Glauber dynamics of a lattice gas on the martini lattice

Every site of the martini lattice, a honeycomb with every second site replaced by a triangle (each triangle site has 2 triangle bonds and 1 linking bond; each lone site has 3 linking bonds) has a particle (●) or none (○). A configuration's weight has a factor 1/3 per triangle bond with both ends occupied, 2 per linking bond with both ends occupied, 2 per particle on triangle sites and 1/4 per particle on lone sites. At rate 1 each site is redrawn given the rest. Bound the generator's least nonzero decay rate Δ, for all large periodic systems whose sides are multiples of 6 cells.

All bounds and ranges are rounded outwards (lower limits down, upper ones up). The percentage width comes from the printed bounds.

Dobrushin's bound. A one-site difference between two coupled copies heals at rate 1. It spreads to a neighbour no faster than its influence, the total variation by which it changes that neighbour's law. So Δ ≥ 1 − Σ influence. Throughout, outside neighbours are treated as independent, even if shared or adjacent, which only adds cases. A site's law, as one neighbour (the partner) changes, with one row for each value of its odds:
other neighbours | odds ●:○ without the partner | P(●) if the partner is ●, ○ | influence
triangle site, triangle bond:
triangle ●, linking ● | 4:3 | 4/13, 4/7 | 24/91
triangle ●, linking ○ | 2:3 | 2/11, 2/5 | 12/55
triangle ○, linking ● | 4:1 | 4/7, 4/5 | 8/35
triangle ○, linking ○ | 2:1 | 2/5, 2/3 | 4/15
triangle site, linking bond:
triangle ●● | 2:9 | 4/13, 2/11 | 18/143
triangle ●○ | 2:3 | 4/7, 2/5 | 6/35
triangle ○○ | 2:1 | 4/5, 2/3 | 2/15
lone site, linking bond:
linking ●● | 1:1 | 2/3, 1/2 | 1/6
linking ●○ | 1:2 | 1/2, 1/3 | 1/6
linking ○○ | 1:4 | 1/3, 1/5 | 2/15
Here weighting triangle and lone sites 5:4 multiplies each term by the neighbour's weight over the site's, and 1 − max(2·4/15 + (4/5)·1/6, (15/4)·6/35) gives Δ ≥ 1/3.

Pairs. Minus the generator is a sum H of projectors hₓ = 1 − (conditional average over site x), which commute unless adjacent, so H² ≥ H + Σ{h,h′} over bonds. Also {h,h′} ≥ −c(th + h′/t) for any t > 0, with c the two sites' maximal correlation given the rest. The largest distinct values:
bond | their odds without each other | joint weights | c²
triangle | 4:3, 4:3 | [[16,36], [36,27]] | 864²/(52·63·52·63) = 0.0696
triangle | 4:3, 2:1 | [[8,12], [18,9]] | 144²/(20·27·26·21) = 32/455
triangle | 4:1, 2:1 | [[8,12], [6,3]] | 48²/(20·9·14·15) = 32/525
triangle | 2:1, 2:1 | [[4,6], [6,3]] | 24²/(10·9·10·9) = 16/225
linking | 2:9, 1:1 | [[4,2], [9,9]] | 18²/(6·18·13·11) = 3/143
linking | 2:3, 1:1 | [[4,2], [3,3]] | 6²/(6·6·7·5) = 1/35
linking | 2:3, 1:4 | [[4,8], [3,12]] | 24²/(12·15·7·20) = 4/175
linking | 2:1, 1:1 | [[4,2], [1,1]] | 2²/(6·2·5·3) = 1/45
So c ≤ 4/15 on triangle bonds and 0.1691 on linking bonds. Then weighting triangle and lone sites 5:4 multiplies each term by the neighbour's weight over the site's, and 1 − max(2·4/15 + (4/5)·0.1691, (15/4)·0.1691) gives Δ ≥ 0.331.

The coefficient of h may depend on the other sites, which h leaves alone. An exact check shows {h,h′} + ah + a′h′ ≥ 0 with these a, listed by the site's odds without its partner, for partner ●, ○:
triangle site, triangle bond: 4:3 → 0.28, 0.26; 2:3 → 0.24, 0.22; 4:1 → 0.23, 0.26; 2:1 → 0.28, 0.26
lone site, linking bond: 1:1 → 0.21, 0.22; 1:2 → 0.21, 0.23; 1:4 → 0.16, 0.21
triangle site, linking bond: 2:9 → 0.07, 0.16; 2:3 → 0.15, 0.13; 2:1 → 0.12, 0.11
Over its bonds, a site's a add up, for example, to 2·0.28 + 0.07 = 0.63 amid triangle ●●, linking ● (triangle); 0.26 + 0.23 + 0.15 = 0.64 amid triangle ●○, linking ● (triangle); 2·0.24 + 0.16 = 0.64 amid triangle ●●, linking ○ (triangle); 0.22 + 0.28 + 0.13 = 0.63 amid triangle ●○, linking ○ (triangle); 2·0.26 + 0.11 = 0.63 amid triangle ○○, linking ○ (triangle); 0.22 + 2·0.21 = 0.64 amid linking ●●○ (lone); 2·0.23 + 0.16 = 0.62 amid linking ●○○ (lone). The largest possible sum is 0.64, so Δ ≥ 0.36.

Clusters. A semidefinite program shares the products in H² among the bonds and the connected sets of k sites, so that each set's Σb{h,h′} + Σah is ≥ 0 for every boundary. Then Δ ≥ 1 − Σa, summed over the sets that contain a site.
k | shapes | boundary cases | Δ ≥ (each a constant) | Δ ≥ (each a depends on the neighbours) | unknowns in the latter | seconds
2 | 2 | 19 | 0.337 | 0.383 | 20 | 0.03
3 | 3 | 59 | 0.567 | 0.5768 | 66 | 0.1
4 | 4 | 107 | 0.572 | 0.5790 | 110 | 0.6
5 | 5 | 241 | 0.575 | 0.5797 | 190 | 9.7
Without the positive products of non-neighbours, k = 5 gives 0.5786.

Upper bound. Δ ≤ ⟨H²⟩/⟨H⟩ for any test function. Take Σεₓuₓ, with u = 1, 0 on ●, ○ and ε having phases in multiples of π/3 whose differences have mean cosine −1/2 on triangle bonds and 1 on linking bonds (averaging over the pattern's symmetric images gives every such bond that mean). With dₓ = hₓuₓ, the ratio is 1 + 2Σ_bonds Re(ε*ε′)⟨dd′⟩/Σ_sites |ε|²⟨d²⟩. Each average lies between its extremes over all boundary conditions of a surrounding patch:
patch | ⟨d²⟩ triangle | ⟨d²⟩ lone | ⟨dd′⟩ triangle | ⟨dd′⟩ linking | Δ ≤
6 sites (0.01 s) | 0.216 to 0.22 | 0.205 to 0.233 | 0.0524 to 0.0539 | −0.0361 to −0.0315 | 0.613
10 sites (0.02 s) | 0.2182 to 0.2192 | 0.219 to 0.225 | 0.053 to 0.0534 | −0.0355 to −0.0331 | 0.595
14 sites (0.03 s) | 0.2184 to 0.2191 | 0.22 to 0.224 | 0.053 to 0.0534 | −0.0348 to −0.034 | 0.5882
20 sites (0.5 s) | 0.2187 to 0.219 | 0.221 to 0.224 | 0.0531 to 0.0533 | −0.0346 to −0.0343 | 0.5856
Per cell, the last is 1 + (−3·0.0531 − 6·0.0343)/(3·0.219 + 0.224). So 0.5797 ≤ Δ ≤ 0.5856, a width of 1.0% of the upper bound.